Weighted Anderson clusters for the spin-1 Heisenberg checkerboard ladder

Each cell n ∈ ℤ has spins aₙ, bₙ, cₙ and dₙ of length 1 (ħ = 1), and

H = Σₙ [aₙ·cₙ + bₙ·dₙ + cₙ·aₙ₊₁ + dₙ·bₙ₊₁ + aₙ·bₙ + cₙ·dₙ + aₙ·dₙ + bₙ·cₙ].

Bound the ground-state energy per cell, e, by sharing each coupling among its copies in a finite cluster, equally and then optimally.

Gaps come from the printed, rounded bounds.

If the translates of K add up to H, then e is at least K's lowest level. All bounds are verified and rounded outwards. On the consecutive sites a₁, b₁, c₁, d₁, a₂, b₂ (written a₁…b₂), equal shares give

K = a₁·c₁ + b₁·d₁ + c₁·a₂ + d₁·b₂ + (1/2) (a₁·b₁ + a₂·b₂) + c₁·d₁ + a₁·d₁ + b₁·c₁.

The lowest sectors of K begin at −6.355 for total spin 0 (15 multiplets), −6.7301 for 1 (36), −6.445 for 2 (40) and −4.590 for 3 (29). So e ≥ −6.731.

The lowest multiplet has ⟨a₁·b₁⟩ = 1.00 and ⟨a₂·b₂⟩ = −1.34. To first order, moving part of a positive coupling to a copy with a higher mean raises the level. Optimizing and rounding gives

K = a₁·c₁ + b₁·d₁ + c₁·a₂ + d₁·b₂ + 0.7 a₁·b₁ + 0.3 a₂·b₂ + c₁·d₁ + a₁·d₁ + b₁·c₁.

The lowest sectors of K begin at −6.4132 for total spin 0, −6.284 for 1, −6.288 for 2 and −4.484 for 3. So e ≥ −6.414. This cluster's −6.380 in the table below uses the shares before rounding.

Matrix-product states of bond dimension χ give e ≤ −5.063 (χ = 2), −5.869 (χ = 4), −6.013 (χ = 8), −6.078 (χ = 16) and −6.079 (χ = 32 to 48). For 7 of the 11 clusters tried, picked by their results, the table has the lower bound with equal shares, that level's total spin, and the bound with optimized shares. A gap is the distance to −6.079 as a fraction of |e| ≈ 6.079.

cluster | spins | states | equal shares | total spin | gap | optimized | gap | time
a₁…b₂ | 6 | 729 | −6.731 | 1 | 11% | −6.380 | 5.0% | 0.03 s
a₁…c₂ | 7 | 2187 | −6.745 | 0 | 11% | −6.357 | 4.6% | 0.06 s
b₁…d₂ | 7 | 2187 | −6.745 | 0 | 11% | −6.357 | 4.6% | 0.06 s
c₁…a₃ | 7 | 2187 | −6.917 | 0 | 14% | −6.318 | 3.9% | 0.06 s
d₁…b₃ | 7 | 2187 | −6.917 | 0 | 14% | −6.318 | 3.9% | 0.06 s
b₁…a₃ | 8 | 6561 | −6.913 | 0 | 14% | −6.317 | 3.9% | 0.2 s
a₁…a₃ | 9 | 19683 | −6.361 | 1 | 4.6% | −6.178 | 1.6% | 1 s

So −6.178 ≤ e ≤ −6.079. The lower bound comes from the row a₁…a₃, by a separate certificate that is not printed. Optimized, c₁…a₃ already beats the −6.361 of nine spins with equal shares. On c₁…a₃ optimizing gains 0.599. With the rest kept equal, reweighting cₙ·aₙ₊₁ alone recovers 31% of the unrounded gain; cₙ·dₙ alone, 95% (separate gains need not add up).

On a₁…a₃, the rounded shares below, listed from left to right, prove e ≥ −6.182. This cluster's −6.178 in the table above uses the shares before rounding. At the optimum, some state of the lowest level gives all copies of a term one mean. The means are uncertified.

term | copies' means at equal shares | new shares | common mean at the optimum | trial state
aₙ·cₙ | 0.00, 0.003 | 0.3, 0.7 | −0.416 | −0.061
bₙ·dₙ | 0.00, 0.04 | 0.43, 0.57 | −0.420 | −0.061
cₙ·aₙ₊₁ | −1.65, −1.60 | 0.51, 0.49 | −1.571 | −1.549
dₙ·bₙ₊₁ | −1.69 | 1 | −1.585 | −1.549
aₙ·bₙ | −2.00, −1.20 | 0.17, 0.83 | −0.809 | −1.369
cₙ·dₙ | −1.20, −1.32 | 0.4, 0.6 | −0.800 | −1.369
aₙ·dₙ | 0.00, −0.30 | 0.44, 0.56 | −0.339 | −0.061
bₙ·cₙ | 0.00, −0.12 | 0.28, 0.72 | −0.239 | −0.061

With coupling J on bₙ·cₙ, the cluster a₁…b₂ has these rounded best shares. The upper bounds use χ ≤ 16.

J | equal-share bound | shares of aₙ·bₙ | e ≥ | e ≤
0.25 | −7.002 | 0.45, 0.55 | −7.000 | −6.463
0.5 | −6.765 | 0.45, 0.55 | −6.764 | −6.276
1.5 | −7.405 | 0.75, 0.25 | −7.053 | −6.428
2 | −8.207 | 1, 0 | −7.831 | −7.146